Branching on symmetry in a 2-RDM bound: 6 electrons in 6 orbitals of ZnFH with its Zn–F bond stretched to 2.00 Å

ZnFH, bent to 120°, with its Zn–F bond stretched from 1.76 to 2.00 Å. Bond lengths in Å: Zn–H 1.58. We keep 6 electrons in 6 localized RHF/def2-SVP orbitals, and freeze the other 34. Filled in the mean field: 1 = σ(Zn–H), 2 = p(F), 3 = σ(Zn–F). Empty: 4 = p(Zn), 5 = σ*(Zn–F), 6 = σ*(Zn–H).

H = Σ h_pq E_pq + ½ Σ (pq|rs)(E_pq E_rs − δ_qr E_ps), where E_pq = a_p†a_q + b_p†b_q, and a and b annihilate up and down electrons. Our bounds are for this finite model, defined by these rounded integrals, with h_pq = h_qp, (pq|rs) = (qp|rs) = (rs|pq) and all others zero. Repulsion integrals under 5 were replaced by their mean field. All energies are in millihartree.
h11 = −1743, h22 = −3144, h33 = −3647, h44 = −1436, h55 = −1760, h66 = −1255, h13 = −36, h15 = −110, h16 = 27, h24 = 201, h35 = 468, h36 = 119, h56 = −254
(11|11) = 500, (11|22) = 181, (11|33) = 207, (11|44) = 296, (11|55) = 253, (11|66) = 492, (22|22) = 861, (22|33) = 759, (22|44) = 252, (22|55) = 398, (22|66) = 202, (33|33) = 917, (33|44) = 284, (33|55) = 463, (33|66) = 230, (44|44) = 360, (44|55) = 307, (44|66) = 304, (55|55) = 368, (55|66) = 266, (66|66) = 524
(14|14) = 30, (15|15) = 16, (16|16) = 128, (23|23) = 89, (24|24) = 18, (25|25) = 15, (34|34) = 6, (35|35) = 94, (36|36) = 8, (45|45) = 30, (46|46) = 35, (56|56) = 20
(11|13) = −13, (11|15) = −14, (11|16) = −108, (11|24) = 11, (11|35) = 17, (11|36) = 20, (11|56) = −29, (22|15) = 28, (22|16) = 18, (22|24) = −93, (22|35) = −167, (22|36) = −48, (22|56) = 44, (33|13) = 6, (33|15) = 34, (33|16) = 23, (33|24) = −68, (33|35) = −190, (33|36) = −57, (33|56) = 52, (44|13) = 6, (44|15) = 7, (44|16) = 32, (44|24) = 12, (44|35) = 18, (44|36) = 5, (44|56) = 5, (55|13) = 7, (55|15) = 18, (55|16) = 22, (55|24) = −12, (55|35) = −28, (55|36) = −13, (55|56) = 18, (66|13) = −12, (66|16) = −129, (66|24) = 10, (66|35) = 13, (66|36) = 20, (66|56) = −30
(13|16) = 11, (14|23) = 6, (14|34) = 6, (14|45) = 12, (14|46) = 31, (15|56) = 13, (16|36) = −9, (16|56) = 15, (23|25) = −22, (23|26) = −5, (23|34) = −5, (23|45) = 18, (23|46) = 7, (24|35) = 32, (24|36) = 8, (25|34) = 7, (34|45) = 9, (34|46) = 7, (35|36) = 22, (35|56) = −10, (45|46) = 15

We want a narrow window on the energy E of the lowest singlet. Does symmetry help more than further positivity conditions? The variational 2-RDM (two-electron reduced density matrix) lower bound, or bootstrap, is a semidefinite program. Its unknowns are the one- and two-body moments (expectation values), and it minimizes ⟨H⟩ under conditions that the true state meets. The moments that it finds, the minimizer, need not be those of any state. They can be taken real, and averaged over spin rotations and the changes of orbitals' signs that leave H unchanged. We start with the sum rules ⟨N⟩ = 6, ⟨E_pq N⟩ = 6⟨E_pq⟩ and ⟨S²⟩ = 0, and with ⟨O†O⟩ ≥ 0 for every O that removes two electrons (the P condition), adds two (Q) or moves one (G). Our plan from the start is to branch on a symmetry. In the first step we compare that with some cheap conditions, and then we set a target for the gap. At each later step we try further conditions, going on to larger ones, up to a limit, if none gains much. We shortlist them by their results, and from that list keep the cheapest that meets the target, or else the cheapest that gains at least half as much as the best.

For orbital 1, say, α1 = a1†a1, β1 = b1†b1, α1′ = 1 − α1, n1 = E11, m1 = 2 − n1, S1 is its spin, and z1, s1 and d1 project on zero, single and double occupation. A configuration lists the number of electrons in each orbital. The upper bound comes from a trial state, here the lowest singlet eigenvector, at −10403.528. Its main configurations, with their weights rounded down, are 222000 98.0%, 022002 1.2%, 220020 0.23%, 211110 0.15%, 212100 0.07%, 022200 0.05%. Numbers are computed in floating point unless they are called proved. Proved bounds are rounded outwards. Unproved energies and gains can be off by 1 in their last digit, as we round them so that they add up. Working uses the printed numbers, an expectation value given without working uses the unrounded moments, and a 0 may be a small number rounded.

Step 1. P, Q and G give −10404.378, which leaves a gap of 0.850. We show a few of the moments, rounded, in units of 10⁻⁴. We mostly pick ones that differ a lot from the trial state's, or that a test below depends on.
moment | meaning | trial state | minimizer
d4 | p(Zn) doubly occupied | 9 | 21
m1m3 | holes in σ(Zn–H) times holes in σ(Zn–F) | 5 | 55
m1n4 | holes in σ(Zn–H) times electrons in p(Zn) | 26 | 82
n4n6 | electrons in p(Zn) times electrons in σ*(Zn–H) | 3 | 38
S2·S4 | spin correlation of p(F) and p(Zn) | −19 | −15
E41² | a pair from σ(Zn–H) to p(Zn) | −482 | −577
E41E43 | electrons from σ(Zn–H) to p(Zn) and from σ(Zn–F) to p(Zn) | −107 | −442
Against the trial state, the minimizer changes the terms of H that move no electrons by +1.12. Among the others, it saves most on moving two electrons from σ(Zn–H) and σ(Zn–F) to p(Zn) (−0.40), then a pair from σ(Zn–H) to p(Zn) (−0.28), then a pair from σ(Zn–F) to σ*(Zn–F) (−0.26).
With K = n4 + n5 + n6 electrons excited, ⟨K(K − 1)⟩/⟨K⟩ would be 1 for double excitations alone. It is 0.99 in the trial state and 1.40 in the minimizer, whose excitations come in larger bunches.

To find the numbered tests, we scan thousands of simple inequalities at the minimizer, and pick a few that it breaks, favouring short ones with a large estimated gain. For contrast, we sometimes add one that it meets.

(1) The spin of p(F) can couple to p(Zn) only while that holds one electron, and S2·S4 is −¾ in a singlet and ¼ in a triplet. So S2·S4 ≥ −¾ s4.
⟨¾ s4 + S2·S4⟩ = ¾(15) + (−15) = −3.75, which is impossible. The trial state gives 0.5.

Erdahl's T1 condition is ⟨O†O + OO†⟩ ≥ 0 for any sum O of products of three annihilators. The three-body terms cancel. T2 is like T1, but for products of a creator followed by two annihilators. Braces limit O to some orbitals. Three sets in braces give the orbitals for each of O's three factors. Doublet or quartet limits O to that spin. We can ask that a few orbitals have a positive reduced density matrix, with only the electron numbers and spins that the other orbitals can complete. Its higher moments are new unknowns, shared with any other condition on those orbitals.
A condition's cost is its number of Lagrange multipliers: one for an equation or inequality, and r(r + 1)/2 for each spin block with r rows, which makes 2034 for P, Q and G. Its least eigenvalue is that of its matrix at the current minimizer, in the moments' units, with a row for each distinct product of operators. Its gain is the rise in the bound when we add it and solve again. A density matrix has a row for each allowed state. Higher moments are chosen to make the least eigenvalue as large as possible, even where kept conditions share them.
To search for good orbitals for a type of condition, we estimate the gains of many choices, solve with up to three of the most promising, and list the best. Other candidates may just take the orbitals of a numbered test. In all we solve with 9 conditions, and list 5.
condition | cost | least eigenvalue | gain
density matrix of {2,4} | 15 | −0.71 | 0.057
(1) for every choice of orbitals | 30 | – | 0.057
T1 on {4}{1,3,6}{1,5,6} | 126 | −6.3 | 0.154
quartet T2 on {1,3,5,6} | 300 | −9.1 | 0.328
density matrices of {1,2,4}, {1,3,4} and {1,3,6} | 315 | −1.2 | 0.271

Now consider symmetry. Every term of H changes the number of electrons in {2,4} by an even amount, so an eigenstate can be taken to have a definite parity there, which is that of the number of singly occupied orbitals.
{2,4} is even in the trial state, which requires −s2 + s4 = 0. The minimizer has ⟨−s2 + s4⟩ = −32 + 15 = −17, which shows that it mixes in the other parity.

We can add the density matrix of such a set with both parities, or branch: solve once with only its even states and once with only its odd ones, and take the lower of the two bounds.
orbitals | both parities | even | odd | gain
{2,4} | −10404.321 | −10404.194 | −10064.233 | 0.184
As planned, we branch on {2,4}, which gains less than the best of the conditions above, even though we put a low cap on their cost. The density matrix with both parities already gives 0.057 of that gain. Adding all of T1 instead would gain 0.638 at a cost of 2695. The odd branch is already above the trial state, so only the even one needs more work, and its gap is 0.666. We set a target of 0.07. From now on, a density matrix keeps only the states that can occur in that branch.

Step 2. The unit is now 10⁻⁵.
moment | meaning | trial state | minimizer
d5 | σ*(Zn–F) doubly occupied | 258 | 296
m1m3 | holes in σ(Zn–H) times holes in σ(Zn–F) | 47 | 430
m1n4 | holes in σ(Zn–H) times electrons in p(Zn) | 261 | 754
E51m1 | an electron from σ(Zn–H) to σ*(Zn–F), times holes in σ(Zn–H) | −4 | −42
E41E43 | electrons from σ(Zn–H) to p(Zn) and from σ(Zn–F) to p(Zn) | −1073 | −3065
⟨K(K − 1)⟩/⟨K⟩ is 1.33, against 0.99 in the trial state.

The negative eigenvalues of the whole T1 matrix, over spin orbitals, add up to −2072 in those units, with most weight on products of the orbitals 356 (9%), 146 (9%), 114 (8%) and 124 (7%). Those of T2 add up to −9765, led by 6†14 (5%), 5†14 (4%), 1†35 (4%) and 4†35 (3%).

(2) This tests the amplitude for moving an electron from σ(Zn–H) to σ*(Zn–F) with the T2 operators u = b1†a1a3, v = b1†a3a5 and w = b3†a1a5, writing (u,v) for ⟨u†v + vu†⟩.
(u,u) = ⟨α1β1′α3 + α1′β1α3′⟩ = ⟨½ m1 − z1 + ⅔ S1·S3⟩ = ½(2728) − 1344 + ⅔(−22) ≈ 5.3
(v,v) = ⟨β1′α3α5 + β1α3′α5′⟩ = ⟨½ m3 − ¼ m1m3 + ¼ m1n5 − ¼ m3n5 + ⅓ S1·S3 + ⅓ S1·S5 + ⅓ S3·S5⟩ = ½(844) − ¼(430) + ¼(352) − ¼(1302) + ⅓(−22) + ⅓(−3) + ⅓(−117) ≈ 29.7
(w,w) = ⟨α1β3′α5 + α1′β3α5′⟩ = ⟨½ m1 − ¼ m1m3 − ¼ m1n5 + ¼ m3n5 + ⅓ S1·S3 + ⅓ S1·S5 + ⅓ S3·S5⟩ = ½(2728) − ¼(430) − ¼(352) + ¼(1302) + ⅓(−22) + ⅓(−3) + ⅓(−117) ≈ 1447
(u,v) = ⟨−a5†a1β1′ + a5†a1α3′⟩ = ⟨−½ E51m1 + ⅙ E51m3 + ⅙ E53E31⟩ = −½(−42) + ⅙(57) + ⅙(24) = 34.5
(u,w) = ⟨−a5†b1†b3a3⟩ = ⟨−½ E13E53⟩ = −½(60) = −30
(v,w) = ⟨−a3†b3†b1a1⟩ = ⟨−½ E31²⟩ = −½(369) = −184.5
For O = 12u − 10v − w, (O,O) = 144(5.3) + 100(29.7) + 1447 − 240(34.5) − 24(−30) + 20(−184.5) ≈ −6070, which is impossible. The trial state gives 4623.

(3) X = m2 + m3 − n5, or 4 less the electrons in p(F), σ(Zn–F) and σ*(Zn–F), takes integer values, so X² ≥ X.
⟨X⟩ = ⟨m2 + m3 − n5⟩ = 376 + 844 − 793 = 427
⟨X²⟩ = ⟨m2 + m3 + n5 + 2 z2 + 2 z3 + 2 d5 + 2 m2m3 − 2 m2n5 − 2 m3n5⟩ = 376 + 844 + 793 + 2(58) + 2(291) + 2(296) + 2(207) − 2(282) − 2(1302) = 549
⟨½X(X − 1)⟩ = ½(549) − ½(427) = 61, so it holds. The trial state gives 106.

(4) An odd number of electrons in σ(Zn–F) leaves a net spin. With Y = m3 − 1 and T = S3 + 2 S5 + 2 S6, Y + 2Tz is odd, so its square is at least 1, and averaging over rotations gives 3Y² + 4T² ≥ 3.
⟨Y²⟩ = ⟨1 − m3 + 2 z3⟩ = 100000 − 844 + 2(291) = 99738
⟨T²⟩ = ⟨¾ s3 + 3 s5 + 3 s6 + 4 S3·S5 + 4 S3·S6 + 8 S5·S6⟩ = ¾(262) + 3(200) + 3(84) + 4(−117) + 4(−27) + 8(−41) = 144.5
⟨3Y² + 4T² − 3⟩ = 3(99738) + 4(144.5) − 300000 = −208, which is impossible. The trial state gives 207. Mixing in 208/415 ≈ 50% of the trial state would repair it, so alone it can close at most that much of the gap.

We solve with 12 conditions, and list 6.
condition | cost | least eigenvalue | gain
(4) alone | 1 | – | 0.002
(2) for every choice of orbitals | 120 | – | 0.014
quartet T1 | 210 | −26 | 0.111
quartet T2 on {1,3,5,6} | 300 | −75 | 0.297
T2 on {1,6}†{1,3}{3,5,6} | 308 | −39 | 0.061
T1 on {1,2}{3,4}{2,5,6} | 308 | −40 | 0.080
We keep quartet T2 on {1,3,5,6}, and the gap falls to 0.369.

Step 3.
moment | meaning | trial state | minimizer
m1m2 | holes in σ(Zn–H) times holes in p(F) | 11 | 317
n4n6 | electrons in p(Zn) times electrons in σ*(Zn–H) | 28 | 220
S1·S4 | spin correlation of σ(Zn–H) and p(Zn) | −1 | −28
E52² | a pair from p(F) to σ*(Zn–F) | −1766 | −3000
E51n4 | an electron from σ(Zn–H) to σ*(Zn–F), times electrons in p(Zn) | 24 | 88
⟨K(K − 1)⟩/⟨K⟩ is 1.21, against 0.99 in the trial state.

The negative eigenvalues of T1 add up to −1239, led by 256 (12%), 134 (12%), 146 (11%) and 235 (8%). Those of T2 add up to −5490, led by 5†14 (4%), 4†35 (4%), 4†56 (4%) and 2†13 (4%).

(5) This tests the amplitude for moving an electron from σ(Zn–H) to σ(Zn–F) with the T2 operators u = b1†a1a4, v = b5†a1a4, w = b1†a3a4 and x = b3†a1a4.
(u,u) = ⟨α1β1′α4 + α1′β1α4′⟩ = ⟨½ m1 − z1 + ⅔ S1·S4⟩ = 11
(v,v) = ⟨α1α4β5′ + α1′α4′β5⟩ = ⟨½ n4 − ¼ m1n4 + ¼ m1n5 − ¼ n4n5 + ⅓ S1·S4 + ⅓ S1·S5 + ⅓ S4·S5⟩ = 77
(w,w) = ⟨β1′α3α4 + β1α3′α4′⟩ = ⟨½ m3 − ¼ m1m3 + ¼ m1n4 − ¼ m3n4 + ⅓ S1·S3 + ⅓ S1·S4 + ⅓ S3·S4⟩ = 419
(x,x) = ⟨α1β3′α4 + α1′β3α4′⟩ = ⟨½ m1 − ¼ m1m3 − ¼ m1n4 + ¼ m3n4 + ⅓ S1·S3 + ⅓ S1·S4 + ⅓ S3·S4⟩ = 1242
(u,v) = ⟨b5†b1α1′ − b5†b1α4⟩ = ⟨½ E51m1 − ⅓ E51n4 − ⅙ E41E54⟩ = −27
(u,w) = ⟨−a3†a1 + a3†a1β1′ + a3†a1α4⟩ = ⟨−½ E31 + ½ E31m1 + ⅙ E31n4 − ⅙ E41E34⟩ = −38
(u,x) = ⟨b3†b1α1′ − b3†b1α4⟩ = ⟨½ E31m1 − ⅓ E31n4 − ⅙ E41E34⟩ = 115
(v,w) = ⟨−a3†b5†b1a1⟩ = ⟨−½ E31E51⟩ = −15
(v,x) = ⟨b5†b3α1′ − b5†b3α4⟩ = ⟨⅓ E53m1 − ⅓ E53n4 − ⅙ E51E13 − ⅙ E43E54⟩ = 70
(w,x) = ⟨−a3†b3†b1a1⟩ = ⟨−½ E31²⟩ = −154
For O = 11u + 4v + w − x, (O,O) = 121(11) + 16(77) + 419 + 1242 + 88(−27) + 22(−38) − 22(115) + 8(−15) − 8(70) − 2(−154) = −1890, which is impossible. The trial state gives 1770. So alone it can close at most 1890/3660 ≈ 52% of the gap.

We solve with 22 conditions, and list 9.
condition | cost | least eigenvalue | gain
(5) alone | 1 | – | 0.004
quartet T1 on {2,3,4,5,6} | 55 | −23 | 0.021
T1 on {2}{1,3,4}{1,4,6} | 126 | −26 | 0.040
quartet T1 | 210 | −31 | 0.046
quartet T2 on {1,2,3,4} | 300 | −26 | 0.047
T2 on {1,4,6}†{2}{1,3,4,6} | 378 | −23 | 0.044
T1 on {1,3,4,5,6} | 875 | −40 | 0.092
T1 on {2,4}{1,3,4,5}{1,4,5,6} | 997 | −58 | 0.108
quartet T2 on {1,2,4}†{1,3,4,5,6}{2,3,4,5,6} | 1035 | −46 | 0.077
We keep T1 on {1,3,4,5,6}, and the gap falls to 0.277.

Step 4.
moment | meaning | trial state | minimizer
z2 | p(F) empty | 29 | 52
m1m2 | holes in σ(Zn–H) times holes in p(F) | 11 | 181
m2n6 | holes in p(F) times electrons in σ*(Zn–H) | 27 | 134
S2·S5 | spin correlation of p(F) and σ*(Zn–F) | 21 | 35
E53² | a pair from σ(Zn–F) to σ*(Zn–F) | −9615 | −9775
Against the trial state, the minimizer changes the terms of H that move no electrons by +0.419. Among the others, it saves most on moving a pair from σ(Zn–F) to σ*(Zn–F) (−0.150), then a pair from p(F) to σ*(Zn–F) (−0.128), then a pair from p(F) to p(Zn) (−0.118).

The negative eigenvalues of T1 add up to −596, led by 256 (13%), 134 (12%), 146 (12%) and 235 (11%). Those of T2 add up to −2833, led by 4†35 (6%), 5†14 (5%), 2†13 (4%) and 1†25 (3%).

T2′ extends T2 by letting each of its two squares add its own single annihilators, on any of the same orbitals, to O.
(6) This tests the spins and occupations of p(F), p(Zn) and σ*(Zn–F) with the T2′ operators u = a2E25, v = E45a4, w = m2a5 and x = n4a5.
(u,u) = ⟨m2 − z2 − 2 S2·S5⟩ = 239
(v,v) = ⟨n4 − d4 − 2 S4·S5⟩ = 437
(w,w) = ⟨m2 + 2 z2⟩ = 466
(x,x) = ⟨n4 + 2 d4⟩ = 700
(u,v) = ⟨−¼ m2n4 + S2·S4⟩ = −296
(u,w) = ⟨½ m2 + z2⟩ = 233
(u,x) = ⟨½ m2n4⟩ = 217
(v,w) = ⟨−½ m2n4⟩ = −217
(v,x) = ⟨−½ n4 − d4⟩ = −350
(w,x) = ⟨m2n4⟩ = 434
For O = 6u + 4v − 3w + 2x, (O,O) = 36(239) + 16(437) + 9(466) + 4(700) + 48(−296) − 36(233) + 24(217) − 24(−217) + 16(−350) − 12(434) = −398, which is impossible. The trial state gives 337.

(7) This tests the amplitude for moving two electrons from σ(Zn–F) and p(Zn) to p(F) and σ*(Zn–H) with the T2 operators u = b2†a2a4, v = b3†a3a4, w = b2†a1a6 and x = b3†a2a6.
(u,u) = ⟨α2β2′α4 + α2′β2α4′⟩ = ⟨½ m2 − z2 + ⅔ S2·S4⟩ = 4
(v,v) = ⟨α3β3′α4 + α3′β3α4′⟩ = ⟨½ m3 − z3 + ⅔ S3·S4⟩ = 133
(w,w) = ⟨α1β2′α6 + α1′β2α6′⟩ = ⟨½ m1 − ¼ m1m2 − ¼ m1n6 + ¼ m2n6 + ⅓ S1·S2 + ⅓ S1·S6 + ⅓ S2·S6⟩ = 90
(x,x) = ⟨α2β3′α6 + α2′β3α6′⟩ = ⟨½ m2 − ¼ m2m3 − ¼ m2n6 + ¼ m3n6 + ⅓ S2·S3 + ⅓ S2·S6 + ⅓ S3·S6⟩ = 122
(u,v) = ⟨−a2†b3†b2a3⟩ = ⟨⅔ S2·S3⟩ = −26
(u,w) = ⟨a1†a6†a4a2⟩ = ⟨⅙ E12E64 − ⅙ E62E14⟩ = −10
(u,x) = ⟨−a6†b2†b3a4⟩ = ⟨−⅓ E23E64 − ⅙ E63E24⟩ = 0
(v,w) = 0
(v,x) = ⟨a2†a6†a4a3⟩ = ⟨⅙ E23E64 − ⅙ E63E24⟩ = −53
(w,x) = ⟨−a1†b3†b2a2⟩ = ⟨−½ E12E32⟩ = −14
For O = 9u + 2v + w + x, (O,O) = 81(4) + 4(133) + 90 + 122 + 36(−26) + 18(−10) + 18(0) + 4(0) + 4(−53) + 2(−14) = −288, which is impossible. The trial state gives 220.

A triangle inequality says that the probabilities of an occupation pattern on three spin orbitals and of its opposite have a nonnegative sum.
We solve with 20 conditions, and list 12.
condition | cost | least eigenvalue | gain
(7) with any coefficients | 10 | −3.6 | 0.004
(6) with any coefficients | 10 | −6.3 | 0.004
(6) for every choice of orbitals | 120 | – | 0.003
quartet T1 | 210 | −21 | 0.024
quartet T2 on {2,3,4,5} | 300 | −9.9 | 0.014
T1 on {2,4}{3,6}{1,3,5} | 308 | −21 | 0.022
T2 on {2,3}†{4,6}{1,2,3} | 378 | −4.3 | 0.005
all triangle inequalities | 440 | 3.2 | 0.000
T2 on {2,4,6}†{2,4}{3,4,5} | 681 | −11 | 0.011
quartet T2 on {1,3,4,5,6} | 1275 | −17 | 0.056
T2 on {2,3,4,5} | 2380 | −20 | 0.020
all of T1 | 2695 | −35 | 0.120
We keep all of T1, and the gap falls to 0.157.

Step 5.
moment | meaning | trial state | minimizer
m1m2 | holes in σ(Zn–H) times holes in p(F) | 11 | 85
m1m3 | holes in σ(Zn–H) times holes in σ(Zn–F) | 47 | 132
m1n5 | holes in σ(Zn–H) times electrons in σ*(Zn–F) | 123 | 238
E52² | a pair from p(F) to σ*(Zn–F) | −1766 | −2237
E53² | a pair from σ(Zn–F) to σ*(Zn–F) | −9615 | −9747

The whole T1 matrix has hardly any negative part. The negative eigenvalues of T2 add up to −576, led by 5†35 (5%), 4†35 (5%), 5†34 (4%) and 1†14 (3%).

We solve with 8 conditions, and list 5.
condition | cost | least eigenvalue | gain
quartet T1 | 210 | 0.44 | 0.000
density matrix of {1,3,5,6} | 440 | −0.51 | 0.060
all triangle inequalities | 440 | 6.5 | 0.000
T2 on {1,2,4,5}†{3,5}{1,2,4,5} | 2236 | −3.3 | 0.003
T2 on {2,3,4,5,6}†{2,3,4}{3,4,5,6} | 6085 | −5.7 | 0.003
The last addition has cut the gain of quartet T1 from 0.024 to 0.000. We keep the density matrix of {1,3,5,6}, and the gap falls to 0.097.

Step 6.
moment | meaning | trial state | minimizer
d4 | p(Zn) doubly occupied | 87 | 95
m1m2 | holes in σ(Zn–H) times holes in p(F) | 11 | 52
m1n5 | holes in σ(Zn–H) times electrons in σ*(Zn–F) | 123 | 185
S2·S4 | spin correlation of p(F) and p(Zn) | −186 | −192
E53² | a pair from σ(Zn–F) to σ*(Zn–F) | −9615 | −9691

The negative eigenvalues of T2 add up to −431, led by 4†35 (6%), 5†35 (6%), 5†34 (4%) and 4†56 (4%).

(8) This tests the amplitude for moving two electrons from σ(Zn–F) and p(Zn) to p(F) and σ*(Zn–F) with the T2 operators u = b4†a2a4, v = b3†a2a3, w = b3†a2a5 and x = b3†a3a4.
(u,u) = ⟨α2α4β4′ + α2′α4′β4⟩ = ⟨½ n4 − d4 + ⅔ S2·S4⟩ = 3
(v,v) = ⟨α2α3β3′ + α2′α3′β3⟩ = ⟨½ m3 − z3 + ⅔ S2·S3⟩ = 92
(w,w) = ⟨α2β3′α5 + α2′β3α5′⟩ = ⟨½ m2 − ¼ m2m3 − ¼ m2n5 + ¼ m3n5 + ⅓ S2·S3 + ⅓ S2·S5 + ⅓ S3·S5⟩ = 327
(x,x) = ⟨α3β3′α4 + α3′β3α4′⟩ = ⟨½ m3 − z3 + ⅔ S3·S4⟩ = 131
(u,v) = ⟨−a3†b4†b3a4⟩ = ⟨⅔ S3·S4⟩ = 18
(u,w) = ⟨−a5†b4†b3a4⟩ = ⟨−⅙ E53n4 − ⅓ E43E54⟩ = 6
(u,x) = ⟨−a3†b4†b3a2⟩ = ⟨⅙ E42m3 − ⅓ E43E32⟩ = −2
(v,w) = ⟨−a5†a3α2′ + a5†a3β3′⟩ = ⟨½ E53m3 − ⅙ E53m2 − ⅙ E52E23⟩ = −28
(v,x) = ⟨a4†a2α3′ − a4†a2β3′⟩ = ⟨−⅙ E42m3 + ⅓ E43E32⟩ = 2
(w,x) = ⟨a2†a5†a4a3⟩ = ⟨⅙ E23E54 − ⅙ E53E24⟩ = −169
For O = 14u − 3v − w − x, (O,O) = 196(3) + 9(92) + 327 + 131 − 84(18) − 28(6) − 28(−2) + 6(−28) + 6(2) + 2(−169) = −244, which is impossible. The trial state gives 241.

We solve with 7 conditions, and list 5.
condition | cost | least eigenvalue | gain
density matrix of {2,3,4,5} | 258 | −0.77 | 0.036
T2 on {3,4}†{2,3}{3,4,5} | 308 | −1.1 | 0.001
all triangle inequalities | 440 | 3.2 | 0.000
T2 on {1,2,3,4}†{2,4,5}{1,3,4,5,6} | 6636 | −7.5 | 0.019
T2′ on {1,2,3,4,5,6}†{2,3,4,5,6}{2,3,4,5,6} | 15033 | −14 | 0.064
We keep the density matrix of {2,3,4,5}, and the gap falls to 0.061.

That meets the target. Without branching, the same additions and the density matrix of {2,4} with both parities would leave 0.071. For comparison, the even branch would leave 0.177 with all of T1 at a cost of 2695, or 0.008 with all of T2′ at a cost of 30201.

For the conditions that we kept, the Lagrange multipliers write H as a constant plus terms with nonnegative expectation values (a sum-of-squares certificate, too long to print). Rounding them and the trial state, checking in exact arithmetic and rounding the result outwards proves that the odd branch is at least −10064.233, and that −10403.589 ≤ E ≤ −10403.527.
Evaluating the certificate in the trial state shows where the remaining gap is, rounded so as to add up: 0.007 in P, 0.003 in Q, 0.024 in G, 0.019 in all of T1, 0.003 in the density matrix of {1,3,5,6} and 0.005 in the density matrix of {2,3,4,5}. The other conditions have under 0.001 each.